Twelve impenetrable particles of unequal masses

Point particles of masses 1, 6, 6, 4, 6, 6, 4, 4, 4, 4, 4 and 4 keep that order in a hard box of length 1. H = −Σ(1/mᵢ)∂ᵢ², and ψ vanishes at every contact, so this is a billiard in a 12-simplex. Bound its ground energy E, in units of π².

Bounds are rounded outwards (lower ones down, upper ones up). Percentages come from the printed bounds.

Equal masses m are free fermions with E = 650/m, and adding mass lowers E, so 325/3 ≤ E ≤ 650.

Let s₀, …, s₁₂ be the gaps. Their product φ is positive, and its local energy Hφ/φ, whose minimum is a lower bound (Barta), is 2/(s₀s₁) + 1/(3s₁s₂) + 1/(3s₂s₃) + 1/(2s₃s₄) + 1/(3s₄s₅) + 1/(3s₅s₆) + 1/(2s₆s₇) + 1/(2s₇s₈) + 1/(2s₈s₉) + 1/(2s₉s₁₀) + 1/(2s₁₀s₁₁) + 1/(2s₁₁s₁₂). Apply AM–GM with the weights (8, 2, 3, 4, 3, 3, 4, 3, 3, 4, 3, 5)/45. The resulting monomial is least at s = (8, 10, 5, 7, 7, 6, 7, 7, 6, 7, 7, 8, 5)/90, so π²E ≥ 8×45³/(5¹⁰·6¹²·7⁴²·8²⁴·10¹⁰·12¹¹·16¹²·18⁹·20⁵)^(1/45), or E ≥ 107.7.

Dropping the kinetic energy of every (k + 1)-th particle turns it into a wall that may stand anywhere. A block between walls costs e/length², and by Hölder the blocks together cost at least (Σ∛e)³. Unequal blocks are triangles and tetrahedra, certified by finite elements. Their e and all cube roots are rounded down.

k | frozen particles | blocks' masses and e | cost
1 | 1, 3, 5, 7, 9, 11 | (6) 1/6; (4) 1/4; (6) 1/6; (4) 1/4; (4) 1/4; (4) 1/4 | (0.550 + 0.629 + 0.550 + 0.629 + 0.629 + 0.629)³ ≥ 47.28
1 | 2, 4, 6, 8, 10, 12 | (1) 1; (6) 1/6; (6) 1/6; (4) 1/4; (4) 1/4; (4) 1/4 | (1 + 0.550 + 0.550 + 0.629 + 0.629 + 0.629)³ ≥ 63.37
2 | 1, 4, 7, 10 | (6, 6) 5/6; (6, 6) 5/6; (4, 4) 5/4; (4, 4) 5/4 | (0.941 + 0.941 + 1.077 + 1.077)³ ≥ 65.74
2 | 2, 5, 8, 11 | (1) 1; (6, 4) 1.031; (6, 4) 1.031; (4, 4) 5/4; (4) 1/4 | (1 + 1.010 + 1.010 + 1.077 + 0.629)³ ≥ 105.5
2 | 3, 6, 9, 12 | (1, 6) 2.475; (4, 6) 1.031; (4, 4) 5/4; (4, 4) 5/4 | (1.352 + 1.010 + 1.077 + 1.077)³ ≥ 92.10
3 | 1, 5, 9 | (6, 6, 4) 2.713; (6, 4, 4) 3.062; (4, 4, 4) 7/2 | (1.394 + 1.452 + 1.518)³ ≥ 83.11
3 | 2, 6, 10 | (1) 1; (6, 4, 6) 2.662; (4, 4, 4) 7/2; (4, 4) 5/4 | (1 + 1.385 + 1.518 + 1.077)³ ≥ 123.5
3 | 3, 7, 11 | (1, 6) 2.475; (4, 6, 6) 2.713; (4, 4, 4) 7/2; (4) 1/4 | (1.352 + 1.394 + 1.518 + 0.629)³ ≥ 117.1
3 | 4, 8, 12 | (1, 6, 6) 5.220; (6, 6, 4) 2.713; (4, 4, 4) 7/2 | (1.734 + 1.394 + 1.518)³ ≥ 100.2

Each particle moves in k of its k + 1 rows, so E ≥ 47.28 + 63.37 ≥ 110.6, E ≥ (65.74 + 105.5 + 92.10)/2 ≥ 131.6 and E ≥ (83.11 + 123.5 + 117.1 + 100.2)/3 ≥ 141.3. From above, try Πsᵃ, with a power a for each gap.

gap | adjacent Σ1/m | a | Σ(1/m)/(2a − 1) | mean s
s₀ | 1 | 2 | 1/3 | 5/52.5 = 0.095
s₁ | 1 + 1/6 = 7/6 | 2 | 7/18 | 5/52.5 = 0.095
s₂ | 1/6 + 1/6 = 1/3 | 5/4 | 2/9 | 3.5/52.5 = 0.067
s₃ | 1/6 + 1/4 = 5/12 | 3/2 | 5/24 | 4/52.5 = 0.076
s₄ | 1/4 + 1/6 = 5/12 | 3/2 | 5/24 | 4/52.5 = 0.076
s₅ | 1/6 + 1/6 = 1/3 | 5/4 | 2/9 | 3.5/52.5 = 0.067
s₆ | 1/6 + 1/4 = 5/12 | 3/2 | 5/24 | 4/52.5 = 0.076
s₇ | 1/4 + 1/4 = 1/2 | 3/2 | 1/4 | 4/52.5 = 0.076
s₈ | 1/4 + 1/4 = 1/2 | 3/2 | 1/4 | 4/52.5 = 0.076
s₉ | 1/4 + 1/4 = 1/2 | 3/2 | 1/4 | 4/52.5 = 0.076
s₁₀ | 1/4 + 1/4 = 1/2 | 3/2 | 1/4 | 4/52.5 = 0.076
s₁₁ | 1/4 + 1/4 = 1/2 | 3/2 | 1/4 | 4/52.5 = 0.076
s₁₂ | 1/4 | 5/4 | 1/6 | 3.5/52.5 = 0.067

With Σ(2a + 1) = 52.5 and the fourth column's sum, Dirichlet's integral gives π²E ≤ 51.5×50.5×(77/24)/4. A polynomial factor improves on it:

degree | terms | E ≤ | excess over 141.3 | time
0 | 1 | 211.4 | 50% | 9 ms
1 | 13 | 209.7 | 48% | 10 ms
2 | 91 | 193.2 | 37% | 30 ms
3 | 455 | 189.3 | 34% | 0.6 s

So 141.3 ≤ E ≤ 189.3, where the lower bound is that of k = 3. The last trial state has the mean gaps (0.097, 0.101, 0.068, 0.073, 0.073, 0.067, 0.073, 0.077, 0.078, 0.078, 0.077, 0.077, 0.061).